Moment hierarchy for the spin-1 Heisenberg model on a bond-depleted square lattice, J = (1, 1)

Spins 1 sit on an infinite square lattice with 1/5 of its bonds removed. Its 2D cell has five sites (A, B1 to B4), and B1(0,1) is B1 shifted by (0,1) cells. Each cell's eight bonds form two symmetry classes:
class 1, J₁ = 1: A–B1(0,1), A–B2, A–B3(1,0), A–B4(1,1) (making four-arm stars)
class 2, J₂ = 1: B1–B2, B1–B4, B2–B3, B3–B4 (making squares)
H = Σ J Sᵢ·Sⱼ counts each bond once, with ħ = 1. Bound the ground-state energy per site, e.

Bounds and proved ranges are rounded outwards (lower ends down, upper ends up), and a tiny safety margin can shift even round values. Gaps and percentages come from the printed numbers.

Let c₁, c₂ be the means of ⟨S·S⟩ over each class. Then e = 0.8 c₁ + 0.8 c₂. Squares give a first bound. Their four-spin terms cancel by S×S = iS, and an unbonded pair is given its extreme S·S.
Let S be A's spin, and L₁ the sum over B1(0,1), B2, B3(1,0), B4(1,1). For U = −5S − L₁ + iS×L₁ and V = 5 + S·L₁,
  0 ≤ U†·U + V² = 75 + 27S·L₁ + 3L₁².
On average S·L₁ = 4c₁ and L₁² ≤ 20, so 108c₁ ≥ −135.
Let S be B1's spin, and L₁ the spin of A(0,−1) and L₂ the sum over B2, B4. For U = −3.8 S − 0.8 L₁ − L₂ + iS×(0.8 L₁ + L₂) and V = 3.8 + S·(0.8 L₁ + L₂),
  0 ≤ U†·U + V² = 43.32 + 16.32 S·L₁ + 19.8 S·L₂ + 1.92 L₁² + 4.8 L₁·L₂ + 3L₂².
On average S·L₁ = c₁, S·L₂ = 2c₂, L₁² = 2, L₁·L₂ ≤ 2 and L₂² ≤ 6, so 16.32 c₁ + 39.6 c₂ ≥ −74.76.
Multiplying by 0.004355 and 2/99 and adding gives e ≥ −2.09823 + R, with the remainder R = −0.00004 c₁ (rounded away from zero). Since c₁ ≤ 1, R ≥ −0.00004. So e ≥ −2.0983.

Any state bounds e from above. These repeat a unit along the given cell vectors, perhaps with commuting or disjoint gates on top, so that interval arithmetic can evaluate them on the infinite lattice.
optimized unit | repeated by | e ≤
ten unentangled spins | (1,1) (1,−1) | −1.6 + 10⁻⁶
ten spins with 16 commuting gates exp(−iθSᶻSᶻ), one a bond, in local axes | (1,1) (1,−1) | −1.8661
one 10-site cluster | (1,1) (1,−1) | −1.8446
one 10-site cluster joined by two 3-site gates | (1,1) (1,−1) | −1.9180

The matrix ⟨P†Q⟩ over any list of operators is positive semidefinite in every state. A ground state averaged over symmetries keeps its energy, so entries can be equated under translations and 4 point operations, and many vanish or coincide by spin symmetries and time reversal. Optimizing over the remaining entries, or moments, is a semidefinite program, whose dual certificate is verified in interval arithmetic. Lists are centred on A and B1, with 1 included, and reach is the sum of an operator's sites' distances from the centre, in bonds. For example, with A, B2, B1(0,1) as sites 0 to 2, the matrix's real part, summed over components, includes
P \ Q | S₀ | S₁ | S₂ | iS₀×S₁ | iS₀×S₂
S₀ | 2 | c₁ | c₁ | −c₁ | −c₁
S₁ | c₁ | 2 | ⟨S₁·S₂⟩ | c₁ | 0
S₂ | c₁ | ⟨S₁·S₂⟩ | 2 | 0 | c₁
iS₀×S₁ | −c₁ | c₁ | 0 | 4 − c₁ − ⟨(S₀·S₁)²⟩ | 2⟨S₁·S₂⟩ − Re⟨(S₀·S₁)(S₀·S₂)⟩
iS₀×S₂ | −c₁ | 0 | c₁ | 2⟨S₁·S₂⟩ − Re⟨(S₀·S₁)(S₀·S₂)⟩ | 4 − c₁ − ⟨(S₀·S₂)²⟩

rung | operators added (how many at each centre) | moments | e ≥ | relative gap to −1.9180 | uncertified c₁, c₂ | seconds
1 | Sᵢ to reach 1 (5+4) | 7 | −3.2001 | 67% | −2.00, −2.00 | <0.1
2 | Sᵢ to reach 4 (33+35) | 90 | −3.2001 | 67% | −2.00, −2.00 | <0.1
3 | Sᵢ·Sⱼ on bonds to reach 3 (12+10) | 127 | −3.2001 | 67% | −2.00, −2.00 | <0.1
4 | Sᵢ×Sⱼ on bonds to reach 5 (28+23) | 294 | −2.0078 | 4.7% | −1.20, −1.31 | 0.2
5 | rank-2 SᵢSⱼ on bonds to reach 3 (12+10) | 294 | −2.0078 | 4.7% | −1.20, −1.31 | 0.3
6 | products of spins two steps apart to reach 2 (42+27) | 671 | −1.9822 | 3.3% | −1.17, −1.31 | 0.6
7 | three-spin products to reach 4 (56+44) | 1376 | −1.9720 | 2.8% | −1.16, −1.30 | 2
8 | Sᵢ to reach 7 (93+95); Sᵢ·Sⱼ on bonds to reach 7 (40+44); Sᵢ×Sⱼ on bonds to reach 9 (68+67); rank-2 SᵢSⱼ on bonds to reach 7 (40+44); products of spins two steps apart to reach 4 (102+90) | 4436 | −1.9590 | 2.1% | −1.15, −1.29 | 41
Rank 2 is the symmetric traceless part of the tensor product, and pairs two steps apart get all three products. Three-spin products live on connected triples, as Sᵢ(Sⱼ·Sₖ) and Sᵢ·(Sⱼ×Sₖ). The levels of a two-arm star require 2c₂ ≥ −3, but rungs 1, 2 and 3 have −4.00, −4.00 and −4.00. Rung 4 has −2.62.

Starting from rung 7's −1.9720, each group of operators is either dropped or extended by one shell, and the extensions' gains were used to choose rung 8:
operators | e ≥ if dropped | next reach (how many) | moments | e ≥ if extended
Sᵢ | −2.0205 | 5 (53+50) | 1681 | −1.9675
Sᵢ·Sⱼ on bonds | −1.9783 | 5 (28+23) | 1505 | −1.9720
Sᵢ×Sⱼ on bonds | −2.0134 | 7 (40+44) | 1712 | −1.9656
rank-2 SᵢSⱼ on bonds | −1.9720 | 5 (28+23) | 1505 | −1.9720
products of spins two steps apart | −1.9789 | 4 (102+90) | 2119 | −1.9696
three-spin products | −1.9822 | 5 (72+64) | 2016 | −1.9704
Dropping Sᵢ costs most, 0.0485 or 90% of that rung's gap. Of the extensions that were run, that of Sᵢ×Sⱼ on bonds gains most, 0.0064 or 12% of that rung's gap.

Rung 8 raises the −2.0983 worked out above to −1.9590, with a separate certificate that isn't printed. So −1.9590 ≤ e ≤ −1.9180, which is 0.3180 to 0.3590 below the unentangled state's −1.6. Quantum Monte Carlo on 980 sites at temperature 1/20 gives an uncertified −1.9302 ± 0.0003, 70% of the way from the lower bound to the upper. Minimizing and maximizing a mean under rung 7 and e ≤ −1.9180 bounds it too.
symmetry-averaged mean | rung 8, uncertified | best trial state | proved range
c₁ | −1.154 | −1.130 | −1.237 to −1.002
c₂ | −1.294 | −1.268 | −1.395 to −1.161
S·S on A–B1 (2 steps) | 0.828 | not run | 0.592 to 0.967
S·S on A–B3 (2 steps) | 0.828 | not run | 0.592 to 0.967
S·S on A–B4 (3 steps) | −0.795 | not run | −1.081 to −0.410
S·S on A–A(1,0) (3 steps) | −0.788 | not run | −1.192 to −0.214
S·S on A–B2(0,−1) (4 steps) | 0.735 | not run | not run

At other values of J₂, rung 7 and a state with commuting gates, its repeating unit and angles chosen afresh for each row, give these bounds, beside the rung's uncertified means:
J₂ | e ≥ | e ≤ | relative gap | c₁ | c₂ | S·S on A–B1
0.25 | −1.2214 | −1.1756 | 3.9% | −1.23 | −1.17 | 0.84
0.5 | −1.4627 | −1.3969 | 4.7% | −1.21 | −1.24 | 0.84
0.75 | −1.7141 | −1.6285 | 5.3% | −1.19 | −1.28 | 0.84
1.25 | −2.2347 | −2.1076 | 6.0% | −1.14 | −1.32 | 0.84
1.5 | −2.5010 | −2.3516 | 6.4% | −1.12 | −1.34 | 0.84
2 | −3.0424 | −2.8450 | 6.9% | −1.07 | −1.37 | 0.83